Raising a lower bound with many small moment matrices: 8 electrons in 6 orbitals of the triplet [CH]S

The triplet CH₂S (SMILES [CH]S). Bond lengths in Å: C–S 1.66. We keep 8 electrons in 6 localized ROHF/6-31G* orbitals of the triplet, and freeze the other 16. Filled in the mean field: 1 = σ(C–S), 2 = sp(S), 3 = p(S). Half filled: 4 = sp(C), 5 = p(C). Empty: 6 = σ*(C–S).

Let a_p and b_p remove an up and a down electron from orbital p, and E_pq = a_p†a_q + b_p†b_q. Then H = Σ h_pq E_pq + ½ Σ (pq|rs) (E_pq E_rs − δ_qr E_ps) is defined by these rounded integrals, with h_pq = h_qp and (pq|rs) = (qp|rs) = (rs|pq). Any others are set to zero. That can drop small repulsion integrals, apart from their mean field, which we add to h. With that and the rounding, this H is only a model of the active space. Energies are in millihartree.
h11 = −3913, h22 = −3280, h33 = −3029, h44 = −2804, h55 = −2845, h66 = −2872, h12 = −202, h13 = −7, h14 = 61, h15 = −19, h16 = −44, h24 = 92, h25 = −50, h26 = 214, h34 = −70, h35 = −33, h36 = −31, h45 = 16, h46 = −112, h56 = 4
(11|11) = 677, (11|22) = 370, (11|33) = 414, (11|44) = 443, (11|55) = 467, (11|66) = 555, (22|22) = 570, (22|33) = 434, (22|44) = 261, (22|55) = 263, (22|66) = 388, (33|33) = 445, (33|44) = 296, (33|55) = 297, (33|66) = 393, (44|44) = 563, (44|55) = 477, (44|66) = 422, (55|55) = 538, (55|66) = 436, (66|66) = 516
(12|12) = 18, (13|13) = 34, (14|14) = 34, (15|15) = 42, (16|16) = 117, (23|23) = 70, (24|24) = 18, (26|26) = 41, (34|34) = 30, (35|35) = 15, (36|36) = 23, (45|45) = 39, (46|46) = 31, (56|56) = 25
(11|12) = 25, (11|14) = −17, (11|16) = 57, (11|24) = −28, (11|25) = 17, (11|26) = −66, (11|34) = 27, (11|35) = 19, (11|46) = 19, (22|14) = −32, (22|16) = −71, (22|24) = 35, (22|25) = −30, (22|34) = −47, (22|35) = −30, (22|36) = 15, (22|46) = 36, (33|12) = 19, (33|14) = −23, (33|16) = −46, (33|26) = −22, (33|34) = −32, (33|35) = −20, (33|46) = 25, (44|14) = 46, (44|16) = 93, (44|24) = −38, (44|25) = 21, (44|26) = −34, (44|34) = 68, (44|35) = 32, (44|46) = −22, (55|14) = 20, (55|15) = 19, (55|16) = 104, (55|24) = −31, (55|25) = 24, (55|26) = −38, (55|34) = 53, (55|35) = 42, (55|46) = −21, (66|14) = −15, (66|16) = 49, (66|26) = −40, (66|34) = 17
(12|16) = −16, (12|26) = −20, (13|23) = 22, (13|36) = −17, (14|16) = 22, (15|45) = 18, (15|56) = 26, (16|24) = −17, (16|25) = 16, (16|34) = 38, (16|35) = 25, (16|46) = −22, (23|24) = −19, (23|36) = −17, (34|35) = 16

E₀ is the lowest energy of this finite-basis H for 8 electrons with total spin 1. ⟨H⟩ is linear in the moments γ_pq = ⟨E_pq⟩ and Γ(pq|rs) = ⟨E_pq E_rs⟩ − δ_qr γ_ps, the spin-free one- and two-electron reduced density matrices (RDMs). As H is real, we can take the state to be real, with γ_pq = γ_qp and Γ(pq|rs) = Γ(rs|pq) = Γ(qp|sr). Minimizing ⟨H⟩ over all values of the moments that meet a chosen set of necessary conditions is a semidefinite program, and gives a lower bound (the variational 2-RDM method, or bootstrap).

Our operators are the excitations E_pq, the triplet excitations M_pq = √6 b_p†a_q, the singlet pairs S_pq = b_q a_p + b_p a_q, the triplet pairs T_pq = √6 a_q a_p, the hole pairs S† and T†, and c_p = √2 a_p and c†. The square roots only clear fractions. Averaging a state over all directions of its spin leaves γ and Γ unchanged, so we always do so, for trial states too. Then γ and Γ determine the averages of our operators' products. Normal ordering gives
⟨S_pq†S_rs⟩ = Γ(pr|qs) + Γ(ps|qr)
For holes, add 2δ_pq w_rs + 2δ_rs w_pq − δ_ps w_rq − δ_rq w_ps to each Γ(pq|rs), where w = δ − γ.

The N-representability conditions that we impose are:
- Sum rules, two for the number of electrons and one for the total spin: Σ γ_pp = 8, Σ_r Γ(pq|rr) = 7γ_pq and Σ Γ(pq|qp) = −20.
- Box bounds: 0 ≤ γ_pp ≤ 2, 0 ≤ Γ(pp|qq) ≤ 4, and any other γ is within ±1 and Γ within ±2.
- ⟨A†A⟩ ≥ 0 for each single operator A above.
- The square O†O has ⟨O†O⟩ ≥ 0 for every real combination O of the operators in a chosen basis, so that their moment matrix ⟨A†B⟩ is positive semidefinite. It has a block for each type of operator, and the constant 1 counts as type E. Complete blocks give the P (S, T), Q (S†, T†) and G (E, M) conditions.

This H is small enough to diagonalize, so we do that first. To make a trial state, we take the main kets of the exact lowest state, and optimize and round their amplitudes. This trial state, which we don't normalize, gives an upper bound. In its kets, pq creates the singlet pair a_p†b_q† + a_q†b_p†, pp creates a_p†b_p†, and a lone p creates a_p†.
ψ = 100|11 22 33 4 5⟩ − 7|22 33 66 4 5⟩ − 3|11 22 44 3 5⟩ + 3|16 22 44 3 5⟩ − 3|22 33 56 1 4⟩ + 2|11 22 33 5 6⟩ − 2|11 22 66 4 5⟩ − 2|11 33 66 4 5⟩ − 2|16 22 55 3 4⟩ − 2|22 33 44 5 6⟩ − 2|22 33 66 1 5⟩ − |12 33 66 4 5⟩ + |16 22 33 4 5⟩ − |16 33 44 2 5⟩ − |16 33 55 2 4⟩
Its energy is U ≈ −15435.183, and its correlation energy, counted from its first ket, is 15.2. The orbitals hold 1.98, 2.00, 2.00, 1.00, 1.00 and 0.02 electrons. By the gap we mean U minus the lower bound, and by a gain or loss a rise or fall of the lower bound. We also solve with complete blocks beforehand, and use that bound and E₀ to judge our progress and decide when to stop.

We start with these operators in the basis:
Complete blocks: E, M, T, T†
The bound is then −15455.58.

Small matrices are cheaper than large ones, so instead of enlarging that basis we now choose small sets of operators of one type, and require each set's own moment matrix to be positive semidefinite. Sets may overlap. A step can start a new set, extend one, or merge two, and its cost is the number of new entries below the diagonal. At each step we look for moves that would rule out the current minimizer, and shortlist them by cheap estimates that use ψ. We try each candidate by solving again, and keep the one that gains most for its cost. Those that we show or work through are picked afterwards: the best of each sort of move, and a random sample of the others. Choices are made before rounding, and ties or very near ties are broken arbitrarily. Gains, losses and computed bounds follow from the rounded gaps, so a very small gain or loss shows as zero. Moments, matrix entries, weights and other diagnostics are each rounded from unrounded values, so they can disagree in the last digits, or show as zero when small. Numbers are computed in floating point unless they are called proved. Proved bounds are rounded outwards, and the windows between them come from the printed numbers, as do percentages. By the minimizer we mean the optimal moments, taken near their analytic centre if they aren't unique.

Steps 1 to 3, showing only what we keep:
step | gap | choice | cost | gain
1 | 20.40 | start {S11†, S55†} | 1 | 2.13
2 | 18.27 | start {S11†, S44†} | 1 | 1.79
3 | 16.48 | start {S33†, S44†} | 1 | 1.56

Step 4. The gap is 14.92. We try 20 candidates, and show 5.
The off-diagonal moments that lower the minimizer's energy most, relative to ψ, are Γ(22|35) = 0.09 (0.00 in ψ; coefficient −60 in ⟨H⟩, counting every term with this moment), Γ(16|16) = −0.18 (−0.14 in ψ; coefficient 117 in ⟨H⟩) and Γ(46|46) = −0.13 (0.00 in ψ; coefficient 31 in ⟨H⟩).
candidate | a violated O | ⟨O†O⟩ | in ψ | cost | gain
add S22† to {S33†, S44†} | S22† + S44† | −0.25 | 0.005 | 2 | 1.36
start {S44, S55, S66} | S66 + 0.8 S44 + 0.7 S55 | −0.45 | 0.035 | 3 | 2.09
start {S33†, S34†} | S33† − S34† | −0.10 | 0.002 | 1 | 1.11
start {S33†, S55†} | S33† + S55† | −0.36 | 0.002 | 1 | 0.38
start {S33†, S66†} | S33† + 0.06 S66† | −0.015 | 0.0063 | 1 | 0.53
We start {S33†, S34†}.

The dual solution is a certificate: it writes ⟨H⟩ as the bound plus nonnegative terms, such as weighted squares. A term's slack is its value in ψ, so the slacks add up to the gap and show where the bound, or ψ, falls short. In a tight certificate, an operator's square can therefore have a large weight only if the operator nearly annihilates ψ. A certificate's split into squares isn't unique, so squares that we quote in different places can come from different splits.

Step 5. The gap is 13.81. We try 19 candidates, and show 7.
Terms with most slack, taking at most one from each block: the square of E16 − 0.85 E22 − 0.63 E56 + 2.62 + … with weight 64 has 1.9; the square of M46 − 0.77 M16 + 0.71 M66 + 0.39 M36 + … with weight 14 has 1.1.
candidate | a violated O | ⟨O†O⟩ | in ψ | cost | gain
add S66† to {S11†, S55†} | S11† + 0.1 S66† | −0.018 | 0.0052 | 2 | 0.70
add S22† to {S11†, S44†} | S22† + S44† | −0.26 | 0.005 | 2 | 0.90
add S22† to {S33†, S44†} | S22† + S44† | −0.26 | 0.005 | 2 | 1.28
add S45† to {S33†, S34†} | S33† + S45† | −0.26 | 0.003 | 2 | 0.56
start {S44, S66} | S44 + S66 | −0.35 | 0.038 | 1 | 1.30
start {S14†, S44†} | S44† + 0.9 S14† | −0.043 | 0.0023 | 1 | 0.47
start {S33†, S45†, S55†} | S33† + 0.8 S45† + 0.6 S55† | −0.34 | 0.003 | 3 | 1.28
We start {S44, S66}.

Step 6. The gap is 12.51. We try 19 candidates, and show 5.
The minimizer has γ44 = 1.025 (1.002 in ψ), Γ(14|44) = −0.014 (0.000 in ψ; coefficient 92 in ⟨H⟩), γ11 = 1.974, γ14 = 0.004, Γ(11|44) = 2.012, Γ(14|41) = −1.007 and Γ(44|44) = 0.052. For O = S14† + S44†,
⟨O†O⟩ = [2 − γ11 − γ44 + Γ(11|44) + Γ(14|41)] + [4 − 4γ44 + 2Γ(44|44)] + 2[2Γ(14|44) − 2γ14] = 0.006 + 0.004 − 0.072 = −0.062, against 0.0028 in ψ.
candidate | a violated O | ⟨O†O⟩ | in ψ | cost | gain
add S14† to {S11†, S44†} | S14† + S44† | −0.062 | 0.0028 | 2 | 0.73
add S22† to {S33†, S44†} | S22† + S44† | −0.29 | 0.005 | 2 | 1.40
start {S14†, S44†} | S14† + S44† | −0.062 | 0.0028 | 1 | 0.60
start {S22†, S44†} | S22† + S44† | −0.29 | 0.005 | 1 | 0.94
start {S22†, S66†} | S22† + 0.06 S66† | −0.015 | 0.0063 | 1 | 1.12
We start {S22†, S66†}.

Step 7. The gap is 11.39. We try 19 candidates, and show 8.
Slack in each block or other part of the certificate, leaving out any that rounds to zero: E 6.9, M 3.0, S 0.2, S† 0.7, T† 0.6.
The minimizer has Γ(24|24) = −0.062 (0.00 in ψ; coefficient 18 in ⟨H⟩), γ44 = 1.022 (1.002 in ψ), γ22 = 1.991, Γ(22|22) = 1.99 and Γ(44|44) = 0.05. For O = S22† + S44†,
⟨O†O⟩ = [4 − 4γ22 + 2Γ(22|22)] + [4 − 4γ44 + 2Γ(44|44)] + 4Γ(24|24) = 0.02 + 0.01 − 0.25 = −0.22, against 0.005 in ψ.
candidate | a violated O | ⟨O†O⟩ | in ψ | cost | gain
merge {S33†, S44†} and {S22†, S66†} | S22† + S44† + 0.1 S66† | −0.25 | 0.028 | 4 | 1.78
add S66† to {S11†, S55†} | S11† + 0.8 S55† + 0.1 S66† | −0.049 | 0.0052 | 2 | 0.49
add S14† to {S11†, S44†} | S14† + S44† | −0.049 | 0.0028 | 2 | 0.62
add S22† to {S11†, S44†} | S22† + S44† | −0.22 | 0.005 | 2 | 0.77
add S22† to {S33†, S44†} | S22† + S44† | −0.22 | 0.005 | 2 | 0.95
start {S55, S66} | S55 + 0.9 S66 | −0.18 | 0.024 | 1 | 0.40
start {S14†, S44†} | S14† + S44† | −0.049 | 0.0028 | 1 | 0.47
start {S33†, S45†} | S33† + S45† | −0.29 | 0.003 | 1 | 0.71
We start {S33†, S45†}.

Step 8. The gap is 10.68. We try 18 candidates, and show 6.
Off the diagonal, the energy is lowered most by Γ(22|35) = 0.07 (0.00 in ψ; coefficient −60 in ⟨H⟩), Γ(16|16) = −0.171 (−0.138 in ψ; coefficient 117 in ⟨H⟩) and Γ(22|34) = 0.10 (0.06 in ψ; coefficient −94 in ⟨H⟩).
The minimizer has Γ(24|24) = −0.062 (0.00 in ψ; coefficient 18 in ⟨H⟩), γ22 = 1.991, γ44 = 1.018, γ66 = 0.03, Γ(22|22) = 1.986, Γ(26|26) = −0.09, Γ(44|44) = 0.040, Γ(46|46) = −0.04 and Γ(66|66) = 0.03. For O = S22† + S44† + 0.1 S66†,
⟨O†O⟩ = [4 − 4γ22 + 2Γ(22|22)] + [4 − 4γ44 + 2Γ(44|44)] + 0.01[4 − 4γ66 + 2Γ(66|66)] + 4Γ(24|24) + 0.4Γ(26|26) + 0.4Γ(46|46) = 0.01 + 0.01 + 0.04 − 0.25 − 0.04 − 0.02 = −0.25, against 0.028 in ψ.
candidate | a violated O | ⟨O†O⟩ | in ψ | cost | gain
merge {S11†, S44†} and {S22†, S66†} | S22† + S44† + 0.1 S66† | −0.25 | 0.028 | 4 | 1.39
merge {S33†, S44†} and {S22†, S66†} | S22† + S44† + 0.1 S66† | −0.25 | 0.028 | 4 | 1.68
add S22† to {S33†, S44†} | S22† + S44† | −0.23 | 0.005 | 2 | 0.91
add S55† to {S33†, S45†} | S33† + S55† | −0.37 | 0.002 | 2 | 0.73
start {S22†, S44†} | S22† + S44† | −0.23 | 0.005 | 1 | 0.68
start {S33†, S55†} | S33† + S55† | −0.37 | 0.002 | 1 | 0.73
We start {S33†, S55†}.

Step 9. The gap is 9.95. We try 19 candidates, and show 8.
Terms with most slack: the square of E56 + 0.9 E15 − 0.38 E16 + 0.23 E31 + … with weight 56 has 1.7; the square of M36 + 0.57 M56 + 0.31 M16 + 0.24 M26 + … with weight 25 has 0.8.
The minimizer has Γ(11|11) = 1.959 (1.980 in ψ) and γ44 = 1.018 (1.002 in ψ). For A = S11†, B = S44† and C = S66†,
⟨A†A⟩ = 4 − 4γ11 + 2Γ(11|11) = 0.021
⟨A†B⟩ = 2Γ(14|14) = −0.013, ⟨B†B⟩ = 4 − 4γ44 + 2Γ(44|44) = 0.008
⟨A†C⟩ = 2Γ(16|16) = −0.34, ⟨B†C⟩ = 2Γ(46|46) = −0.07, ⟨C†C⟩ = 4 − 4γ66 + 2Γ(66|66) = 3.92
So O = A + 0.7B + 0.1C has ⟨O†O⟩ = −0.032, against 0.0045 in ψ.
candidate | a violated O | ⟨O†O⟩ | in ψ | cost | gain
merge {S11†, S44†} and {S22†, S66†} | S22† + S44† + 0.1 S66† | −0.25 | 0.028 | 4 | 1.37
merge {S33†, S44†} and {S22†, S66†} | S22† + S44† + 0.1 S66† | −0.25 | 0.028 | 4 | 1.65
add S14† to {S11†, S44†} | S14† + S44† | −0.043 | 0.0028 | 2 | 0.52
add S66† to {S11†, S44†} | S11† + 0.7 S44† + 0.1 S66† | −0.032 | 0.0045 | 2 | 0.34
add S22† to {S33†, S44†} | S22† + S44† | −0.23 | 0.005 | 2 | 0.92
add S33† to {S22†, S66†} | S33† + 0.8 S22† + 0.1 S66† | −0.050 | 0.016 | 2 | 0.77
start {S55, S66} | S55 + 0.9 S66 | −0.21 | 0.024 | 1 | 0.51
start {S22†, S44†} | S22† + S44† | −0.23 | 0.005 | 1 | 0.71
We start {S22†, S44†}.

Step 10. The gap is 9.24. We try 22 candidates, and show 6.
The minimizer has Γ(25|35) = 0.021 (0.000 in ψ; coefficient 0 in ⟨H⟩), Γ(22|33) = 3.949 (3.99 in ψ), γ22 = 1.992, γ33 = 1.981, γ55 = 1.001, Γ(23|32) = −1.975 and Γ(55|55) = 0.011. For O = S23† − 0.8 S55†,
⟨O†O⟩ = [2 − γ22 − γ33 + Γ(22|33) + Γ(23|32)] + 0.64[4 − 4γ55 + 2Γ(55|55)] − 3.2Γ(25|35) = 0.001 + 0.012 − 0.067 = −0.054, against 0 in ψ.
candidate | a violated O | ⟨O†O⟩ | in ψ | cost | gain
merge {S33†, S44†} and {S22†, S66†} | S33† + 0.8 S22† + 0.1 S66† | −0.046 | 0.016 | 4 | 0.94
merge {S33†, S44†} and {S33†, S34†} | S34† + 0.9 S44† | −0.030 | 0.0030 | 1 | 0.32
add S55 to {S44, S66} | S55 + 0.9 S66 | −0.20 | 0.024 | 2 | 0.89
add S23† to {S33†, S55†} | S23† − 0.8 S55† | −0.054 | 0 | 2 | 0.04
start {S55, S66} | S55 + 0.9 S66 | −0.20 | 0.024 | 1 | 0.49
start {S33†, S66†} | S33† + 0.06 S66† | −0.010 | 0.0063 | 1 | 0.22
We start {S55, S66}.

Step 11. The gap is 8.75. We try 21 candidates, and show 6.
The minimizer has Γ(46|46) = −0.034 (0.000 in ψ; coefficient 31 in ⟨H⟩), Γ(56|56) = −0.023 (0.000 in ψ; coefficient 25 in ⟨H⟩), Γ(44|44) = 0.040, Γ(45|45) = −0.011, Γ(55|55) = 0.018 and Γ(66|66) = 0.029. For O = S66 + 0.9 S55 + 0.8 S44,
⟨O†O⟩ = 2Γ(66|66) + 1.62Γ(55|55) + 1.28Γ(44|44) + 3.6Γ(56|56) + 3.2Γ(46|46) + 2.88Γ(45|45) = 0.058 + 0.029 + 0.051 − 0.083 − 0.109 − 0.032 = −0.086, against 0.036 in ψ.
candidate | a violated O | ⟨O†O⟩ | in ψ | cost | gain
merge {S44, S66} and {S55, S66} | S66 + 0.9 S55 + 0.8 S44 | −0.086 | 0.036 | 1 | 0.40
add S66† to {S11†, S55†} | S11† + 0.7 S55† + 0.1 S66† | −0.031 | 0.0052 | 2 | 0.35
add S66† to {S11†, S44†} | S11† + 0.7 S44† + 0.1 S66† | −0.032 | 0.0045 | 2 | 0.31
add S33† to {S22†, S66†} | S33† + 0.8 S22† + 0.1 S66† | −0.046 | 0.016 | 2 | 0.74
start {S14†, S44†} | S14† + 0.9 S44† | −0.036 | 0.0028 | 1 | 0.29
start {S34†, S44†} | S34† + 0.9 S44† | −0.030 | 0.0030 | 1 | 0.30
We merge {S44, S66} and {S55, S66}.

Step 12. The gap is 8.35. We try 23 candidates, and show 7.
Slack by part: E 4.6, M 2.2, S 0.3, S† 0.7, T† 0.6.
candidate | a violated O | ⟨O†O⟩ | in ψ | cost | gain
merge {S11†, S44†} and {S22†, S66†} | S11† + S22† + 0.1 S66† | −0.032 | 0.0020 | 4 | 0.60
merge {S33†, S44†} and {S33†, S34†} | S34† + 0.9 S44† | −0.029 | 0.0030 | 1 | 0.30
add S11 to {S44, S55, S66} | S66 + 0.7 S44 + 0.1 S11 | −0.019 | 0.015 | 3 | 0.27
add S14† to {S33†, S44†} | S14† + S44† | −0.042 | 0.0028 | 2 | 0.36
add S66† to {S33†, S44†} | S33† + 0.06 S66† | −0.0091 | 0.0063 | 2 | 0.36
add S33† to {S22†, S66†} | S33† + 0.8 S22† + 0.1 S66† | −0.043 | 0.016 | 2 | 0.70
start {S14†, S44†} | S14† + S44† | −0.042 | 0.0028 | 1 | 0.33
We add S33† to {S22†, S66†}.

Steps 13 to 17, showing only what we keep:
step | gap | choice | cost | gain
13 | 7.65 | merge {S33†, S44†} and {S33†, S34†} | 1 | 0.29
14 | 7.36 | start {S13†, S23†} | 1 | 0.18
15 | 7.18 | add S11† to {S22†, S33†, S66†} | 3 | 0.45
16 | 6.73 | add S14† to {S11†, S44†} | 2 | 0.28
17 | 6.45 | merge {S22†, S44†} and {S11†, S22†, S33†, S66†} | 3 | 0.29

We stop here to keep the program small. We end with 8 sets and 23 entries, for which the bound is −15441.34 and the gap is 6.16:
set | loss if removed
S44, S55, S66 | 1.98
S11†, S55† | 2.23
S33†, S45† | 1.22
S33†, S55† | 0.65
S33†, S34†, S44† | 0.36
S13†, S23† | 0.16
S11†, S14†, S44† | 0.15
S11†, S22†, S33†, S44†, S66† | 2.99
Merging all the sets of each type would take 58 entries and leave a gap of 5.65.

Completing every block, which gives all of P, Q and G, would leave a gap of 4.14. Adding the T1 and T2 conditions as well, ⟨O†O + OO†⟩ ≥ 0 for every cubic O, would leave 0.883.

The sum-of-squares certificate for the conditions that we chose, rounded to rational numbers and verified in exact arithmetic, proves E₀ ≥ −15441.35. These are some of its main squares:
weight | operator | slack
387 | E16 − 0.3 E33 − 0.29 E66 + 1.52 + … | 0.5
126 | S22† + 0.18 S33† + 0.14 S11† + 0.05 S66† + … | 0.2
111 | E66 + 0.93 E11 + 0.7 E22 − 4.42 + … | 0.4
102 | M16 + 0.32 M21 − 0.28 M66 + 0.26 M26 + … | 0.5
62 | E15 + 0.4 E56 + 0.29 E45 + 0.62 + … | 0.8
40 | M36 − 0.16 M34 + 0.13 M56 + 0.12 M25 + … | 0.2
Since E16 puts an electron into the nearly full σ(C–S), it nearly annihilates ψ, and its square averages to only 0.017 there.
Since S22† puts an electron into the nearly full sp(S), it nearly annihilates ψ, and its square averages to only 0.0016 there.
The sum E11 + E66 counts the electrons in σ(C–S) and σ*(C–S) together, and that number fluctuates much less than its parts: its variance is 0.0045 in ψ, against 0.030 for E66 alone.

With the trial state, we have proved −15441.35 ≤ E₀ ≤ −15435.18, a window of 6.17, or 41% of ψ's correlation energy. Our earlier diagonalization gave E₀ ≈ −15435.82, so the lower bound is off by 5.53 and the upper by 0.64.